Second-order perturbation theory made rigorous: a lower bound on the ¹D energy of Ag⁴³⁺

In Ag⁴³⁺, N = 4 electrons move around a fixed nucleus of charge Z = 47. In atomic units their nonrelativistic Hamiltonian is H = Σ h_i + Σ 1/r_ij, with h = −½∇² − Z/r and the second sum over the 6 pairs. We bound E, the lowest energy with total spin S = 0, orbital angular momentum L = 2 and even parity, in the continuum and not just in a basis set. H conserves those and the z components of S and L, so we fix them all. States and levels of H always mean those of this sector. Working is shown rounded, but the final bounds have been verified in interval arithmetic from the exact integrals. Bounds on E are rounded outwards, and the windows between them come from the printed numbers. Some other working uses unrounded values, so its last digits may not match, and a number printed as zero may only be small.

Shells and pairs
The levels of h are −Z²/2n², which is −1104.5 for the K shell (1s) and −276.125 for the L shell (2s and 2p). Call everything orthogonal to them external, or X. There h ≥ −Z²/18 = −122.7. The lowest occupation of the shells is K²L², with a one-electron energy of −(5/4)Z² = −2761.25. Its only ¹D term comes from the configuration 1s² 2p². Call it Φ. Here are the hydrogenic pair states ψ, with the mean number of pairs that Φ has in each. The last column is the squared norm of the part of ψ/r₁₂ in which both electrons are external.
pair | number | ⟨r₁₂⟩ | ⟨1/r₁₂⟩ | both external
1s² ¹S | 1 | 0.04654 | 29.38 | 423
1s2s ¹S | 0 | 0.1313 | 10.90 | –
1s2s ³S | 0 | 0.1332 | 8.833 | –
1s2p ¹P° | 1 | 0.1087 | 12.21 | 41.7
1s2p ³P° | 3 | 0.1145 | 10.61 | 9.68
2p² ¹D | 1 | 0.1503 | 8.702 | 28.4

The upper bound
Summed over the pairs, the repulsion is 29.38 + 12.21 + 3·10.61 + 8.702 = 82.1, so the hydrogenic state has the energy −2679.1. With Z − q in place of Z in its orbitals, it has −(5/4)(Z² − q²) + 1.747(Z − q). That is least at q = 0.699, and gives E ≤ −2679.7. Hydrogenic orbitals with the separate charges 46.6 for 1s and 45 for 2p give E ≤ −2680.2.

Floors under the other states
Bazley's inequality says that 1/r₁₂ ≥ Π(Π r₁₂ Π)⁻¹Π for any projector Π on pair states. For each pair we may choose Π according to where the other electrons are, since that commutes with everything that acts on the pair. Take Π to project on the KK, KL or LL pair states, whichever makes the number of K electrons 2. The resulting Hamiltonian conserves the occupation of the shells. With two K electrons, each pair within the K and L shells keeps a repulsion of 1/⟨r₁₂⟩. All other pairs keep nothing.

In K²LX, the K and L electrons must have spin 1/2. Of such terms, 1s² 2s ²S keeps the least repulsion, 21.49 + (1/2)·7.617 + (3/2)·7.506 = 36.6. In the same way, each other occupation that occurs in the sector has a floor under its energy.
occupation | one-electron energy ≥ | lowest term | repulsion kept | floor
K²LX | −2607.8 | 1s² 2s ²S | 36.6 | −2571.3
K²X² | −2454.4 | 1s² ¹S | 21.5 | −2433.0
KL³ | −1932.9 | – | 0 | −1932.9
KL²X | −1779.5 | – | 0 | −1779.5
KLX² | −1626.1 | – | 0 | −1626.1
L⁴ | −1104.5 | – | 0 | −1104.5
L³X | −951.1 | – | 0 | −951.1
L²X² | −797.7 | – | 0 | −797.7
Of the remaining occupations that symmetry doesn't rule out, KX³ has the lowest floor, −1472.7.
Φ itself keeps a repulsion of 63.5, for an energy of −2697.7. So far, then, E ≥ −2697.8.

Treating Φ exactly
We needn't give up any repulsion in Φ. Let μ = ⟨Φ|H|Φ⟩ = −2679.1, and let R = (H − μ)Φ be the residual. Divide the states orthogonal to Φ into parts, such that H is at least the operator that equals μ + g_c on part c, and let w_c be the squared norm of R in that part. For a state aΦ + Σ χ_c, completing the square in each χ_c gives
⟨H − μ + x⟩ ≥ x|a|² + Σ [2 Re(a⟨χ_c|R⟩) + (x + g_c)|χ_c|²] ≥ [x − Σ w_c/(x + g_c)]|a|².
So E ≥ μ − x whenever every x + g_c is positive and x ≥ Σ w_c/(x + g_c). This is the Feshbach–Schur, or Löwdin, bound. Each gap g_c is a floor less μ.

Since Φ is an eigenstate of Σ h_i, R is just the part of (Σ 1/r_ij)Φ that is orthogonal to Φ. Its weight in KLX² is 41.7 + 3·9.68 = 70.8. Its weight in K²LX can be estimated from the spherical mean Y(r) of the potential that an outer electron feels from the others. The external part of Y times its orbital has a squared norm of ⟨Y²⟩ less the part within K and L, which is 1147 − 983.5 = 164 for 2p. That adds up to 327 over the outer electrons, and with exchange and the other moves it is 270. Its whole squared norm is the variance σ² = 1045, and the lowest gap is g = 107.8. Temple's inequality would give x = σ²/g = 9.69. Our inequality with a single part needs x(x + 107.8) = 1045, or x = 8.95. But not all of R lies at the lowest floor. With one part for each occupation, x = 3.1:
part | weight w | gap g | w/(x + g)
K²LX | 270 | 107.8 | 2.4
K²X² | 28.4 | 246.2 | 0.1
KL³ | 63.0 | 746.3 | 0.1
KL²X | 166 | 899.7 | 0.2
KLX² | 70.8 | 1053 | 0.1
L⁴ | 1.71 | 1575 | 0.0
L³X | 22.0 | 1728 | 0.0
L²X² | 423 | 1881 | 0.2

Step 1
We can divide a part further by the hydrogenic shell n of its external electrons, counting the continuum as n = ∞. Beyond shell n, each has h ≥ −Z²/2(n + 1)². At each step we try separating the next shell wherever we can, as far as n = 4 for one external electron and n = 3 for two.

Fixing the angular momentum l of a lone external electron fixes the parity of the others and limits their L, which can rule out their lowest term. In each part of K²LX that isn't yet divided by l, we try separating the l with the most weight among those that would raise the floor.

The Hamiltonian H′ behind the floors discards D = H − H′ ≥ 0, whose mean in Φ is Δ = 82.1 − 63.5 = 18.6. With P = |Φ⟩⟨Φ|, our bound amounts to dropping (1 − P)D(1 − P). If we drop (1 − τP)D(1 − τP) instead, R is multiplied by τ, and Φ loses (1 − τ)²Δ. Writing s = Σ w_c/(x + g_c), the condition becomes x ≥ (1 − τ)²Δ + τ²s, which at the best τ is x ≥ sΔ/(s + Δ).

Of the seven divisions that we try, we list the best two.
try | x falls by
separate n = 3 in K²LX | 0.5
separate l = 1 in K²LX | 0.1
use the discarded repulsion | 0.4
So we separate n = 3 in K²LX. Then x = 2.6, with:
part | weight w | gap g | w/(x + g)
K²LX with n = 3 for X | 82.8 | 107.8 | 0.8
K²LX with n ≥ 4 for X | 187 | 161.5 | 1.1

Step 2
The floors don't need any repulsion in Φ. So where Π would put a pair's electron back in the L shell to make K²L², we can instead project on pairs with that electron in shell n = 3. The largest eigenvalue of r₁₂ is under 13.62/Z with a K partner and 16.81/Z with an L partner, so that shell's floor in K²LX rises by 47(2/13.62 + 1/16.81) = 9.7. But Φ then keeps only its KK repulsion, so Δ grows to 60.6.

Of the eight divisions that we try, we list the best one.
try | x falls by
separate n = 4 in K²LX | 0.1
let the n = 3 electron of K²LX feel the repulsion | 0.1
use the discarded repulsion | 0.3
So we use the discarded repulsion. Then x = 2.3, with s = 2.6.

Step 3
Of the eight divisions that we try, we list the best three.
try | x falls by
separate n = 4 in K²LX | 0.1
separate l = 1 in K²LX with n ≥ 4 for X | 0.0
separate n = 3 in K²X² | 0.0
let the n = 3 electron of K²LX feel the repulsion | −0.2
We keep a try only if it lowers x by at least 0.2, before rounding. Here none does, so we stop.

The proof
Take x = 2.3. The lowest gap of any state is 107.8, so every x + g_c is positive, and Σ w_c/(x + g_c) = 82.812/110.14 + 186.93/163.83 + 28.365/248.47 + 62.975/748.56 + 166.49/901.96 + 70.755/1055.4 + 1.7078/1576.9 + 21.994/1730.3 + 423.21/1883.7 = 2.58. With Δ = 18.58, that makes sΔ/(s + Δ) = 2.27 ≤ x. So E ≥ μ − 2.3, with μ ≥ −2679.2.

Result
−2681.5 ≤ E ≤ −2680.2. The window of 1.3 is 1.6% of the hydrogenic state's repulsion, where Bazley's inequality alone left 17.6. For comparison, we try the hydrogenic states of four other terms, each at its best q. Three come out below our window, and the highest of those is 1s² 2s 2p ¹P°. It has a repulsion of 1.683Z, so with q = 0.673 its energy is at most −2682.7. That proves that the lowest ¹D state lies at least 1.2 above the lowest ¹P° state.